Closing an energy window from both sides: 8 electrons in 9 orbitals of the singlet [CH3][Ga] with its C–Ga bond stretched to 4.15 Å

The singlet CH₃Ga (SMILES [CH3][Ga]), with its C–Ga bond stretched from 2.14 to 4.15 Å. Its heavy atoms lie along y. Bond lengths in Å: C–H4, C–H5 1.10. We keep 8 electrons in 9 atom-centred combinations of RHF/def2-SVP orbitals, and freeze the other 32. They are 1 = sp(C→H5), 2 = s(H5), 3 = sp(C→H4), 4 = s(H4), 5 = s(Ga), 6 = sp(C→Ga), 7 = p(Ga→C), 8 = px(Ga), 9 = pz(Ga).

H = Σ h_pq E_pq + ½ Σ (pq|rs)(E_pq E_rs − δ_qr E_ps), where E_pq = a_p†a_q + b_p†b_q, and a and b annihilate up and down electrons. Our bounds are for this finite model, defined by these rounded integrals, with h_pq = h_qp, (pq|rs) = (qp|rs) = (rs|pq) and all others zero. Repulsion integrals under 5 were replaced by their mean field. All energies are in millihartree.
h11 = −2824, h22 = −2196, h33 = −2824, h44 = −2196, h55 = −1708, h66 = −2602, h77 = −1478, h88 = −1373, h99 = −1373, h12 = −377, h13 = −126, h14 = −78, h15 = 3, h16 = −77, h17 = −7, h18 = −4, h23 = −78, h24 = −29, h25 = −3, h26 = −55, h27 = −11, h34 = −377, h35 = 3, h36 = −77, h37 = −7, h38 = 1, h39 = 3, h45 = −3, h46 = −55, h47 = −11, h48 = −1, h56 = −7, h57 = −125, h67 = 11
(11|11) = 782, (11|22) = 488, (11|33) = 640, (11|44) = 375, (11|55) = 120, (11|66) = 533, (11|77) = 147, (11|88) = 120, (11|99) = 120, (22|22) = 791, (22|33) = 375, (22|44) = 266, (22|55) = 108, (22|66) = 336, (22|77) = 126, (22|88) = 108, (22|99) = 108, (33|33) = 782, (33|44) = 488, (33|55) = 120, (33|66) = 533, (33|77) = 147, (33|88) = 120, (33|99) = 120, (44|44) = 790, (44|55) = 108, (44|66) = 336, (44|77) = 126, (44|88) = 108, (44|99) = 108, (55|55) = 380, (55|66) = 141, (55|77) = 312, (55|88) = 327, (55|99) = 327, (66|66) = 583, (66|77) = 173, (66|88) = 139, (66|99) = 139, (77|77) = 303, (77|88) = 273, (77|99) = 273, (88|88) = 317, (88|99) = 281, (99|99) = 317
(12|12) = 16, (13|13) = 65, (14|14) = 6, (16|16) = 48, (23|23) = 6, (26|26) = 8, (34|34) = 16, (36|36) = 48, (46|46) = 8, (57|57) = 61, (58|58) = 69, (59|59) = 69, (67|67) = 5, (78|78) = 18, (79|79) = 18, (89|89) = 18
(11|13) = 31, (11|14) = 17, (11|16) = 31, (11|17) = 6, (11|23) = 7, (11|24) = −5, (11|34) = −21, (11|36) = −13, (11|46) = 13, (11|57) = 21, (11|67) = −14, (22|12) = 27, (22|13) = 26, (22|14) = 12, (22|16) = 23, (22|17) = 5, (22|23) = −14, (22|24) = −7, (22|26) = −32, (22|27) = −5, (22|34) = −6, (22|36) = −17, (22|46) = 5, (22|57) = 16, (33|12) = −21, (33|13) = 31, (33|14) = 7, (33|16) = −13, (33|23) = 17, (33|24) = −5, (33|26) = 13, (33|36) = 31, (33|37) = 6, (33|57) = 21, (33|67) = −14, (44|12) = −6, (44|13) = 26, (44|14) = −14, (44|16) = −17, (44|23) = 12, (44|24) = −7, (44|26) = 5, (44|34) = 27, (44|36) = 23, (44|37) = 5, (44|46) = −32, (44|47) = −5, (44|57) = 16, (55|57) = −8, (55|67) = −12, (66|12) = −15, (66|13) = −18, (66|14) = 13, (66|16) = 25, (66|23) = 13, (66|26) = 17, (66|34) = −15, (66|36) = 25, (66|46) = 17, (66|57) = 28, (66|67) = −5, (77|26) = 5, (77|46) = 5, (77|57) = 16, (77|67) = −5, (88|67) = −8, (99|67) = −8
(12|13) = 7, (12|16) = 5, (12|36) = −6, (13|14) = −5, (13|23) = −5, (13|26) = −7, (13|34) = 7, (13|46) = −7, (14|16) = 6, (14|36) = −5, (16|23) = −5, (16|34) = −6, (16|36) = −6, (16|46) = 6, (23|36) = 6, (26|36) = 6, (34|36) = 5, (56|57) = −6

We want a narrow window on the energy E of the lowest singlet. Is the lower bound or the trial state more at fault? The variational 2-RDM (two-electron reduced density matrix) lower bound, or bootstrap, is a semidefinite program. Its unknowns are the one- and two-body moments (expectation values), and it minimizes ⟨H⟩ under conditions that the true state meets. The moments that it finds, the minimizer, need not be those of any state. They can be taken real, and averaged over spin rotations. We start with the sum rules ⟨N⟩ = 8, ⟨E_pq N⟩ = 8⟨E_pq⟩ and ⟨S²⟩ = 0, and with ⟨O†O⟩ ≥ 0 for every O that removes two electrons (the P condition), adds two (Q) or moves one (G). At each step we try further conditions, going on to larger ones, up to a limit, if none gains much. We shortlist them by their results, and from that list keep the cheapest that gains at least two thirds as much as the best. We then try some larger trial states, and take the smallest that would gain more than that condition did. As if full CI were out of reach, we allow at most 4498 coefficients.

For orbital 1, say, n1 = E11, m1 = 2 − n1, q1 = n1 − 1, S1 is its spin, and z1, s1 and d1 project on zero, single and double occupation. A configuration lists the number of electrons in each orbital. The upper bound comes from a cheap configuration-interaction (CI) trial state, here CI with a fixed number of electrons in each group of orbitals (2 in {1,2}, 2 in {3,4}, 2 in {5,8}, 2 in {6,7}, 0 in {9}), at −11768.431. Its main configurations, with their weights rounded down, are 111121100 27.5%, 201121100 12.3%, 112021100 12.3%, 110221100 7.1%, 021121100 7.1%, 111122000 5.6%. We pair the orbitals whose charges are most anticorrelated in the minimizer, and later add configurations in order of their gains in perturbation theory. Numbers are computed in floating point unless they are called proved. Proved bounds are rounded outwards. Unproved energies and gains can be off by 1 in their last digit, as we round them so that they add up. Working uses the printed numbers, an expectation value given without working uses the unrounded moments, and a 0 may be a small number rounded.

Step 1. P, Q and G give −11802.008, which leaves a gap of 33.577. We show a few of the moments, rounded, in units of 10⁻⁴. We mostly pick ones that differ a lot from the trial state's, or that a test below depends on.
moment | meaning | trial state | minimizer
n9 | electrons in pz(Ga) | 0 | 731
q6 | excess electrons in sp(C→Ga) | 1509 | 1782
z5 | s(Ga) empty | 138 | 337
m5q6 | holes in s(Ga) times excess electrons in sp(C→Ga) | 38 | −185
S5·S6 | spin correlation of s(Ga) and sp(C→Ga) | 0 | −101
S6·S8 | spin correlation of sp(C→Ga) and px(Ga) | 0 | −369
E95² | a pair from s(Ga) to pz(Ga) | 0 | −2379
Against the trial state, the minimizer changes the terms of H that move no electrons by −6.14. Among the others, it saves most on moving a pair from s(Ga) to pz(Ga) (−16.42), then an electron from sp(C→H5) to sp(C→Ga) (−6.18), then an electron from sp(C→H4) to sp(C→Ga) (−6.18).

Erdahl's T1 condition is ⟨O†O + OO†⟩ ≥ 0 for any sum O of products of three annihilators. The three-body terms cancel. T2 is like T1, but for products of a creator followed by two annihilators. The negative eigenvalues of the whole T1 matrix, over spin orbitals, add up to −4970 in those units, with most weight on products of the orbitals 126 (7%), 346 (6%), 578 (6%) and 579 (5%). Those of T2 add up to −21157, led by 6†58 (2%), 6†59 (2%), 5†57 (2%) and 5†56 (2%).

To find the numbered tests, we scan thousands of simple inequalities at the minimizer, and pick a few that it breaks, favouring short ones with a large estimated gain.

(1) The spin of sp(C→Ga) can couple to s(Ga) only while that holds one electron, and S5·S6 is −¾ in a singlet and ¼ in a triplet. So S5·S6 ≥ −¾ s5.
⟨¾ s5 + S5·S6⟩ = ¾(28) + (−101) = −80, which is impossible. The trial state gives 0.

(2) An orbital that is empty or doubly occupied acts as a spin ½ (Anderson's pseudospin), which adding a pair flips. W = ¼[(n5 − 1)(n6 − 1) − (E56² + E65²)] is a product of the pseudospins of s(Ga) and sp(C→Ga). It is ¼ or −¾ if neither is singly occupied, and otherwise 0. So W ≤ ¼(1 − s6).
⟨¼(1 − s6) − W⟩ = ⟨¼ − ¼ q6 − ¼ s6 + ¼ m5q6 + ½ E65²⟩ = 2500 − ¼(1782) − ¼(8010) + ¼(−185) + ½(−75) ≈ −32, which is impossible. The trial state gives 86. Mixing in 32/118 ≈ 27% of the trial state would repair it, so alone it can close at most that much of the gap.

Braces limit O to some orbitals. Three sets in braces give the orbitals for each of O's three factors. Doublet or quartet limits O to that spin. We can ask that a few orbitals have a positive reduced density matrix, with only the electron numbers and spins that the other orbitals can complete. Its higher moments are new unknowns, shared with any other condition on those orbitals.
A condition's cost is its number of Lagrange multipliers: one for an equation or inequality, and r(r + 1)/2 for each spin block with r rows, which makes 10044 for P, Q and G. Its least eigenvalue is that of its matrix at the current minimizer, in the moments' units, with a row for each distinct product of operators. Its gain is the rise in the bound when we add it and solve again. A density matrix has a row for each allowed state. Higher moments are chosen to make the least eigenvalue as large as possible, even where kept conditions share them.
To search for good orbitals for a type of condition, we estimate the gains of many choices, solve with up to three of the most promising, and list the best. Other candidates may just take the orbitals of a numbered test. In all we solve with 12 conditions, and list 8.
condition | cost | least eigenvalue | gain
(2) alone | 1 | – | 0.023
density matrix of {5,6} | 15 | −16 | 0.256
(1) for every choice of orbitals | 72 | – | 0.265
(2) for every choice of orbitals | 72 | – | 0.023
quartet T1 on {1,2,3,4,6,7} | 210 | −91 | 1.893
T2 on {6,7}†{2,3}{1,2,4} | 308 | −58 | 0.809
quartet T2 on {6,7}†{1,3,4,5,6,7}{2,3,4,5,6,7} | 903 | −76 | 1.471
density matrix of {2,5,6,7} | 945 | −3.9 | 1.436
We keep quartet T1 on {1,2,3,4,6,7}, and the gap falls to 31.684.

We can also lower the upper bound. The trial state has 150 coefficients, one for each spin-adapted configuration, and we try some with more.
trial state | coefficients | fall in energy
the same CI with 111101102, 110122100 and 011122100 added | 159 | 1.827
CISD (up to two electrons moved from 111121100) | 1326 | −13.816
multireference CISD (up to two electrons moved from 111121100, 201121100 or 112021100) | 1676 | 4.839
CISDT (up to three electrons moved from 111121100) | 3526 | 13.495
We move to multireference CISD (up to two electrons moved from 111121100, 201121100 or 112021100), at −11773.270, and the gap falls to 26.845.

Step 2.
moment | meaning | trial state | minimizer
q7 | excess electrons in p(Ga→C) | −507 | −1943
s7 | p(Ga→C) singly occupied | 9119 | 7460
z5 | s(Ga) empty | 37 | 337
S5·S6 | spin correlation of s(Ga) and sp(C→Ga) | −8 | −133
E95² | a pair from s(Ga) to pz(Ga) | −633 | −2398

The negative eigenvalues of T1 add up to −4650, led by 667 (5%), 579 (5%), 578 (5%) and 126 (4%). Those of T2 add up to −22429, led by 7†67 (2%), 5†56 (2%), 6†58 (2%) and 6†59 (2%).

(3) An odd number of electrons in sp(C→H5), s(H5) and sp(C→Ga) leaves a net spin. With Y = q1 + q2 + q6 and T = S1 + S2 − 2 S5 − S6, Y + 2Tz is odd, so its square is at least 1, and averaging over rotations gives 3Y² + 4T² ≥ 3.
⟨Y²⟩ = ⟨3 − s1 − s2 − s6 + 2 q1q2 + 2 q1q6 + 2 q2q6⟩ = 30000 − 5924 − 5958 − 8165 + 2(−3986) + 2(−92) + 2(−65) = 1667
⟨T²⟩ = ⟨¾ s1 + ¾ s2 + 3 s5 + ¾ s6 + 2 S1·S2 − 4 S1·S5 − 2 S1·S6 − 4 S2·S5 − 2 S2·S6 + 4 S5·S6⟩ = ¾(5924) + ¾(5958) + 3(36) + ¾(8165) + 2(−4399) − 4(−9) − 2(297) − 4(0) − 2(−256) + 4(−133) ≈ 5767
⟨3Y² + 4T² − 3⟩ = 3(1667) + 4(5767) − 30000 = −1931, which is impossible. The trial state gives 377. So alone it can close at most 1931/2308 ≈ 84% of the gap.

(4) The spin of s(Ga) can't pair fully with sp(C→H5), sp(C→H4) and sp(C→Ga) at once. They have spin j ≤ 3/2, and its product with a spin ½ is at least −(j + 1)/2. So S5·(S1 + S3 + S6) ≥ −(5/4) s5.
⟨(5/4) s5 + S1·S5 + S3·S5 + S5·S6⟩ = (5/4)(36) + (−9) + (−9) + (−133) = −106, which is impossible. The trial state gives 6.3.

Three-positivity is ⟨O†O⟩ ≥ 0 for every O with terms of degree one and three, with the three-body moments as new unknowns.
We solve with 12 conditions, and list 9.
condition | cost | least eigenvalue | gain
(4) alone | 1 | – | 0.316
(3) alone | 1 | – | 0.419
T2 on {3,4,5}†{6}{3,4,5,7} | 378 | −85 | 1.001
density matrices of {1,2,6}, {3,4,6}, {5,6,7} and {5,6,8} | 420 | −15 | 3.227
quartet T1 on {1,2,3,4,5,6,7} | 630 | −23 | 0.063
quartet T2 on {6,7}†{1,3,4,5,6,7}{2,3,4,5,6,7} | 903 | −89 | 0.636
density matrix of {1,2,5,6} | 945 | −1.3 | 1.403
density matrix of {1,3,5,6} | 945 | −1.2 | 0.420
three-positivity on {5,6,7} | 1094 | −91 | 1.276
We keep the density matrices of {1,2,6}, {3,4,6}, {5,6,7} and {5,6,8}, and the gap falls to 23.618.

trial state | coefficients | fall in energy
the same CI with 020222000, 202001120 and 202001102 added | 1679 | 6.415
the same CI with 020222000, 202001120, 202001102, 110201120, 110201102, 021101120, 021101102 and 020220200 added | 1688 | 9.388
CISDT (up to three electrons moved from 111121100) | 3526 | 8.656
We move to the same CI with 020222000, 202001120 and 202001102 added, at −11779.685, and the gap falls to 17.203.

Step 3.
moment | meaning | trial state | minimizer
m5 | holes in s(Ga) | 123 | 633
n9 | electrons in pz(Ga) | 54 | 402
m5n8 | holes in s(Ga) times electrons in px(Ga) | 108 | 617
m5n9 | holes in s(Ga) times electrons in pz(Ga) | 108 | 634
E85² | a pair from s(Ga) to px(Ga) | −797 | −2339
Against the trial state, the minimizer changes the terms of H that move no electrons by +12.38. Among the others, it saves most on moving a pair from s(Ga) to px(Ga) (−10.64), then a pair from s(Ga) to pz(Ga) (−10.62).

The negative eigenvalues of T1 add up to −3009, led by 667 (4%), 126 (4%), 346 (4%) and 567 (4%). Those of T2 add up to −18807, led by 7†67 (2%), 7†12 (1%), 7†34 (1%) and 6†12 (1%).

(5) An odd number of electrons in s(Ga), p(Ga→C), px(Ga) and pz(Ga) leaves a net spin. With Y = m5 − q7 − n8 − n9 and T = S5 + S7 − S8 − S9, Y + 2Tz is odd, so 3Y² + 4T² ≥ 3.
⟨Y²⟩ = ⟨1 + m5 + n8 + n9 + 2 z5 − s7 + 2 d8 + 2 d9 − 2 m5q7 − 2 m5n8 − 2 m5n9 + 2 q7n8 + 2 q7n9 + 2 n8n9⟩ = 10000 + 633 + 398 + 402 + 2(305) − 8055 + 2(156) + 2(154) − 2(15) − 2(617) − 2(634) + 2(−163) + 2(−167) + 2(69) = 1554
⟨T²⟩ = ⟨¾ s5 + ¾ s7 + ¾ s8 + ¾ s9 + 2 S5·S7 − 2 S5·S8 − 2 S5·S9 − 2 S7·S8 − 2 S7·S9 + 2 S8·S9⟩ = ¾(22) + ¾(8055) + ¾(87) + ¾(94) + 2(−6) − 2(3) − 2(8) − 2(16) − 2(29) + 2(17) = 6103.5
⟨3Y² + 4T² − 3⟩ = 3(1554) + 4(6103.5) − 30000 = −924, which is impossible. The trial state gives 9.5.

We solve with 15 conditions, and list 9. From a long list like this one we also drop some at random, but never the best of all.
condition | cost | least eigenvalue | gain
(5) alone | 1 | – | 0.045
density matrices of {1,2,7}, {3,6,9}, {5,6,9} and {6,8,9} | 420 | −1.9 | 0.063
density matrix of {1,2,5,6} | 945 | −0.71 | 0.077
density matrix of {1,2,3,6} | 945 | −0.79 | 1.405
density matrix of {5,7,8,9} | 945 | −0.76 | 1.214
three-positivity on {6,8,9} | 1094 | −9.4 | 0.011
density matrices of {1,2,3,4} and {1,2,3,6} | 1890 | −0.81 | 2.079
T1 on {1,2,3,4,6,7} | 2695 | −69 | 2.760
T2 on {1,2,6,7}†{1,4,6}{2,3,4,6} | 3906 | −28 | 0.817
The last addition has cut the gain of the density matrix of {1,2,5,6} from 1.403 to 0.077. We keep the density matrices of {1,2,3,4} and {1,2,3,6}, and the gap falls to 15.124.

trial state | coefficients | fall in energy
the same CI with 110201120, 110201102, 021101120 and 021101102 added | 1687 | 2.703
the same CI with 110201120, 110201102, 021101120, 021101102, 200201120, 200201102, 022001120 and 022001102 added | 1691 | 5.875
CISDT (up to three electrons moved from 111121100) | 3526 | 2.241
We move to the same CI with 110201120, 110201102, 021101120 and 021101102 added, at −11782.388, and the gap falls to 12.421.

We stop here, as the program now has too many unknowns.

T2′ extends T2 by letting each of its two squares add its own single annihilators, on any of the same orbitals, to O.
These three additions cost 2520. Leaving out each addition in turn would lose 1.238, 2.042 and 2.079. For comparison, with the last trial state, P, Q and G would leave 11.413 with all of T1 at a cost of 32490, or 8.747 with all of T2′ at a cost of 332028.

For the conditions that we kept, the Lagrange multipliers write H as a constant plus terms with nonnegative expectation values (a sum-of-squares certificate, too long to print). Rounding them and the trial state, checking in exact arithmetic and rounding the result outwards proves −11794.810 ≤ E ≤ −11782.387.
Evaluating the certificate in the trial state shows where the remaining gap is, rounded so as to add up: 0.639 in P, 6.401 in Q, 3.526 in G, 0.332 in quartet T1 on {1,2,3,4,6,7}, 0.435 in the density matrices of {1,2,6}, {3,4,6}, {5,6,7} and {5,6,8} and 1.088 in the density matrices of {1,2,3,4} and {1,2,3,6}. Full CI, which is affordable here, gives −11790.932, so 8.544 of the gap is the trial state's own error.